Exactly solvable pieces for the spin-3/2 Heisenberg model on a planar tiling (3⁶; 3².5²; 5³; 5⁴), J = (1/2, 1/2, 1/3, 1)

Spins 3/2 sit on an infinite planar tiling with the polygons (3⁶; 3².5²; 5³; 5⁴) around its vertices. Its 2D cell has twelve sites (A, B1 to B3, C1 to C6, D1, D2), and C3(−1,1) is C3 shifted by (−1,1) cells. Each cell's 24 bonds form four symmetry classes:
class 1, J₁ = 1/2: B1–C1, B1–C3(−1,1), B2–C5, B2–C6(0,1), B3–C2(−1,0), B3–C4 (making three-site paths)
class 2, J₂ = 1/2: B1–D1, B1–D2, B2–D1(1,0), B2–D2, B3–D1, B3–D2(0,−1) (making a connected net)
class 3, J₃ = 1/3: C1–C4, C1–C5, C2–C3, C2–C5, C3–C6, C4–C6 (making hexagons)
class 4, J₄ = 1: A–C1, A–C2, A–C3, A–C4, A–C5, A–C6 (making six-arm stars)
H = Σ J Sᵢ·Sⱼ counts each bond once, with ħ = 1. Bound the ground-state energy per site, e.

Decimal bounds are rounded outwards (lower ones down, upper ones up). Gaps and percentages come from the printed numbers.

Let cₖ be the mean of ⟨S·S⟩ over class k. The classes have 1/2, 1/2, 1/2 and 1/2 bonds per site, so e = (1/4)c₁ + (1/4)c₂ + (1/6)c₃ + (1/2)c₄. An operator inequality on a small piece, averaged over its symmetry copies, constrains c₁, c₂, c₃ and c₄ in any state. Minimizing e under such constraints gives a lower bound. A piece's sites are numbered as listed, and a sum of spins shares its letter with its quantum number.

Single bonds allow −15/4 ≤ c₁, c₂, c₃, c₄ ≤ 9/4, so e ≥ −35/8, with the optimum c = (−15/4, −15/4, −15/4, −15/4).

Stars.
(a) On the three-arm star {D1, B1, B3, B2(−1,0)}, K = S₂+S₃+S₄ and T = S₁+K give S₁·K = (1/2)T(T+1) − (1/2)K(K+1) − 15/8, with minimum −33/4 at (K, T) = (9/2, 3) (next −27/4 at (7/2, 2), then −21/4 at (5/2, 1)). Its three bonds of class 2 give 3c₂ ≥ −33/4, which the last optimum's −45/4 violates.
(b) On the four-arm star {B1, C1, D1, D2, C3(−1,1)}, K = S₂+S₃+S₄+S₅ and T = S₁+K give S₁·K = (1/2)T(T+1) − (1/2)K(K+1) − 15/8, with minimum −21/2 at (K, T) = (6, 9/2) (next −9 at (5, 7/2), then −15/2 at (4, 5/2)). Its bonds 1–2, 1–5 (class 1) and 1–3, 1–4 (class 2) give 2c₁ + 2c₂ ≥ −21/2, which the last optimum's −15 violates.
(c) The four-arm star {C1, A, B1, C4, C5} has the levels of (b). Its bonds 1–3 (class 1), 1–4, 1–5 (class 3) and 1–2 (class 4) give c₁ + 2c₃ + c₄ ≥ −21/2, which the last optimum's −15 violates.
(d) On the six-arm star {A, C1, C2, C3, C4, C5, C6}, K = S₂+…+S₇ and T = S₁+K give S₁·K = (1/2)T(T+1) − (1/2)K(K+1) − 15/8, with minimum −15 at (K, T) = (9, 15/2) (next −27/2 at (8, 13/2), then −12 at (7, 11/2)). Its six bonds of class 4 give 6c₄ ≥ −15, which the last optimum's −45/2 violates.
By (a), (b), (c) and (d), e = (1/36)(3c₂) + (1/12)(2c₁ + 2c₂) + (1/12)(c₁ + 2c₃ + c₄) + (5/72)(6c₄) ≥ −11/48 − 7/8 − 7/8 − 25/24 = −145/48, now at c = (−5/2, −11/4, −11/4, −5/2).

Simplices.
(e) On the triangle {A, C1, C5}, T = S₁+S₂+S₃ gives S₁·S₂ + S₁·S₃ + S₂·S₃ = (1/2)T(T+1) − 45/8, with minimum −21/4 at T = 1/2 (next −15/4 at 3/2, then −5/4 at 5/2). Its bonds 2–3 (class 3) and 1–2, 1–3 (class 4) give c₃ + 2c₄ ≥ −21/4, which the last optimum's −31/4 violates.
By (b), (d) and (e), e = (1/8)(2c₁ + 2c₂) + (1/36)(6c₄) + (1/6)(c₃ + 2c₄) ≥ −21/16 − 5/12 − 7/8 = −125/48, now at c = (−3, −9/4, −1/4, −5/2).

Complete multipartite pieces gain nothing, as c = (−3, −9/4, −1/4, −5/2) still satisfies the one inequality kept for these pieces: 2c₃ + 2c₄ ≥ −12, from equal weights on the square {A, C1, C4, C5} (opposite corners first).

Pieces with weighted inner bonds.
(f) On the three-triangle windmill {A, C1, C4, C2, C5, C3, C6}, K = S₂+S₃, L = S₄+S₅, M = S₆+S₇, N = K+L+M and T = S₁+N give 2S₁·N + S₆·S₇ + S₄·S₅ + S₂·S₃ = T(T+1) − N(N+1) + (1/2)M(M+1) + (1/2)L(L+1) + (1/2)K(K+1) − 15, with minimum −93/4 at (K, L, M, N, T) = (2, 2, 2, 6, 9/2), (2, 2, 3, 7, 11/2), (2, 3, 3, 8, 13/2) and (3, 3, 3, 9, 15/2) (next −89/4), up to swapping like groups of sites. Its bonds 2–3, 4–5, 6–7 (class 3) and 1–2, 1–3, 1–4, 1–5, 1–6, 1–7 (class 4), counted with their weights, give 3c₃ + 12c₄ ≥ −93/4, which the last optimum's −123/4 violates.
(g) On the three-triangle windmill {A, C1, C4, C2, C5, C3, C6}, K = S₂+S₃, L = S₄+S₅, M = S₆+S₇, N = K+L+M and T = S₁+N give 4S₁·N + 3S₆·S₇ + 3S₄·S₅ + 3S₂·S₃ = 2T(T+1) − 2N(N+1) + (3/2)M(M+1) + (3/2)L(L+1) + (3/2)K(K+1) − 165/4, with minimum −195/4 at (K, L, M, N, T) = (1, 1, 1, 3, 3/2), (1, 1, 2, 4, 5/2), (1, 2, 2, 5, 7/2) and (2, 2, 2, 6, 9/2) (next −183/4), up to swapping like groups of sites. Its bonds 2–3, 4–5, 6–7 (class 3) and 1–2, 1–3, 1–4, 1–5, 1–6, 1–7 (class 4), counted with their weights, give 9c₃ + 24c₄ ≥ −195/4, which the last optimum's −249/4 violates.
By (b), (f) and (g), e = (1/8)(2c₁ + 2c₂) + (1/72)(3c₃ + 12c₄) + (1/72)(9c₃ + 24c₄) ≥ −21/16 − 31/96 − 65/96 = −37/16, now at c = (−3, −9/4, −3/4, −7/4).

Trial states give upper bounds.
Put C1, C2, C3, C4, C5, C6, D1 and D2 down and A, B1, B2 and B3 up in every cell. Then 6 of 6, 6 of 6, 0 of 6 and 6 of 6 bonds are antiparallel, so c = (−9/4, −9/4, 9/4, −9/4) and e ≤ −15/8 = −1.875.
On each antiparallel bond, with i up and j down, now apply exp(−2iθ SˣᵢSʸⱼ), and write s = sin θ, u = cos θ. These gates commute, and a partner of spin S shortens a site's mean spin by u^(2S). Summing 2S over a site's partners gives m = 18 (A), 12 (B1, B2, B3), 6 (C1, C2, C3, C4, C5, C6) and 9 (D1, D2). With g = uᵐ⁻¹, a gated bond's ⟨S·S⟩ is multiplied by gᵢgⱼ + s(gᵢ + gⱼ), and any other's by u^(2S) for each partner that its ends don't share:
  c₁ = −(9/4)u¹⁶ − (9/4)su⁵ − (9/4)su¹¹
  c₂ = −(9/4)u¹⁹ − (9/4)su⁸ − (9/4)su¹¹
  c₃ = (9/4)u⁶
  c₄ = −(9/4)u²² − (9/4)su⁵ − (9/4)su¹⁷
At s = 0.1, c ≈ (−2.5085, −2.4741, 2.1832, −2.4405) and e ≤ −2.1020.

Each row keeps the pieces above it, except in the last column. Gaps run from the exact fractions above to the −2.1020 of the gated state, relative to its magnitude.
pieces added | inequalities kept for these pieces (the strongest for each left side) | e ≥ | gap | e ≥ from these and single bonds
single bonds | 8 | −4.3750 | 108% | −4.3750
stars | 14 | −3.0209 | 44% | −3.0209
simplices | 1 | −2.6042 | 24% | −3.3750
complete multipartite pieces | 1 | −2.6042 | 24% | −4.1250
pieces with weighted inner bonds | 53 | −2.3125 | 10% | −2.8565
The last column also rests on:
  4c₁ + 4c₃ + 7c₄ ≥ −117/4, from weights 4 (1–2, 1–3, 1–4) and 3 (3–4) on the tailed triangle {C1, B1, A, C4}
  for simplices, e = (1/4)c₁ + (1/4)c₂ + (1/6)c₄ + (1/6)(c₃ + 2c₄) ≥ −15/16 − 15/16 − 5/8 − 7/8 = −27/8
  for complete multipartite pieces, e = (1/4)c₁ + (1/4)c₂ + (1/3)c₄ + (1/12)(2c₃ + 2c₄) ≥ −15/16 − 15/16 − 5/4 − 1 = −33/8
  for pieces with weighted inner bonds, e = (19/108)c₁ + (1/4)c₂ + (1/54)(4c₁ + 4c₃ + 7c₄) + (5/162)(3c₃ + 12c₄) ≥ −95/144 − 15/16 − 13/24 − 155/216 = −617/216
Of the inequalities kept in all rows together, 60 aren't printed above, as no bound in the table needs them.

So −2.3125 ≤ e ≤ −2.1020. The gated state leaves slack 0.5348 in (b), 0.5136 in (f) and 9.8268 in (g). Multiplied by 1/8, 1/72 and 1/72, that is 32%, 3% and 65% of the gap of 0.2105. With e ≤ −2.1020, single bonds and the lettered inequalities force c₁ ≤ −1.658; −2.750 ≤ c₂ ≤ −0.658; −2.500 ≤ c₄ ≤ −0.329.

Varying J₃ alone also uses:
  c₁ + 2c₃ ≥ −33/4, from equal weights on the three-arm star {C1, B1, C4, C5}
  14c₃ + 13c₄ ≥ −189/4, from weights 7 (1–2, 1–3, 1–4) and 3 (2–3, 2–4) on the braced square {C1, A, C4, C5}
  7c₁ + 14c₃ + 13c₄ ≥ −63, from weights 7 (1–2, 1–3, 1–4, 1–5) and 3 (3–4, 3–5) on the 5-site piece {C1, B1, A, C4, C5}
The bound is then a broken line:
J₃ | optimal c | e ≥
0 to 1/4 | (−3, −9/4, 9/4, −5/2) | −41/16 + (9/8)J₃
1/4 to 3/8 | (−3, −9/4, −3/4, −7/4) | −35/16 − (3/8)J₃
3/8 to 115/112 | (−5/2, −11/4, −611/292, −91/73) | −2261/1168 − (611/584)J₃
115/112 to 14/13 | (−9/4, −11/4, −667/292, −343/292) | −1073/584 − (667/584)J₃
14/13 to 2 | (−9/4, −11/4, −3, −21/52) | −151/104 − (3/2)J₃